A Delsarte–Yudin test of the matrices of AGL(1, 8) as a ground state of 1/(r² + 1)² on S⁴⁸

N = 56 classical particles lie on the unit sphere in ℝ⁴⁹, and r is the chord between two. The energy E sums 1/(r² + 1)² over all 1540 pairs, and E₀ is its minimum. The candidate is the maps z ↦ az + b of GF(8), a ≠ 0, as orthogonal 7×7 matrices on the vectors of zero sum, scaled to unit Frobenius norm.

Bounds are rounded outwards (lower ones down, upper ones up). Unlike other decimals, differences from a bound (also as percentages) use its printed value.

If g⁻¹g′ fixes j points, the inner product of g and g′ is (j − 1)/7. Besides the identity, the group has 7 elements with j = 0, 48 elements with j = 1.

With t = x·y = 1 − r²/2, a pair has f(t) = 1/(3 − 2t)². The zonal polynomials of S⁴⁸ are P₁ = t, P₂ = (49t² − 1)/48, P₃ = (17t³ − t)/16, … Decimals are calculated from unrounded values, and then rounded.
t | partners n | f | P₂ | P₃
−1/7 | 7 | 49/529 | 0 | 2/343
0 | 48 | 1/9 | −1/48 | 0
So E/N = ½ Σ n f = 9493/3174. The candidate's structure factors S_k = 1 + Σ n P_k are S₁ = 0, S₂ = 0, S₃ = 51/49, so it's a 2-design. Any configuration's S_k are sums of squares, and for h = Σ c_k P_k,
2E/N = 56c₀ − h(1) + Σ n (f − h) + Σ_(k≥1) c_k S_k.
A bound needs h ≤ f and c₁, c₂, … ≥ 0.

Interpolating f at its own −1/7, −1/7, 0, 0 gives Newton coefficients 49/529, 1372/12167, 12740/109503, 34496/328509, and h = 0.1140978 + 0.1543251 P₁ + (109888/766521) P₂ + 0.09883085 P₃. It proves E₀/N ≥ 2.93943, and misses the candidate by (c₃S₃)/2 ≈ 0.0514.

In an ideal 2-design, the 55 partners would have Σt = −1, Σt² = 1/7. Radau quadrature puts them at −1 and the root of 63t + 1, with weights 0.13, 54.87. The divided differences of f at −1, −1/63, −1/63 are
order 0: 1/25, 3969/36481, 3969/36481
order 1: 63756/912025, 0.1435428
order 2: 0.07482455
Newton's products expand as
t + 1 = 1 + P₁
(t + 1)(t + 1/63) = 16/441 + (64/63) P₁ + (48/49) P₂
So h = 0.1126207 + 0.1459182 P₁ + 0.07329752 P₂. The slack f − h = (15876/174196775)(t + 1)(t + 1/63)²(1709 − 821t)/(3/2 − t)² is nonnegative on [−1, 1). Hence E₀/N ≥ (56c₀ − h(1))/2 ≈ (56 × 0.1126207 − 0.3318364)/2, and
2.98746 ≤ E₀/N ≤ 2.99087.

These bounds differ by 0.00341, which is 2.2% of the 0.152 saved over random positions. Of the slack, 87.7% comes from t = −1/7 and 12.3% from t = 0. The best of 100 numerical descents stops 4.9×10⁻⁷ per particle above the candidate, so its optimality is left open here.

Lower degrees give 2.9828 (degree 1, contacts at −0.018).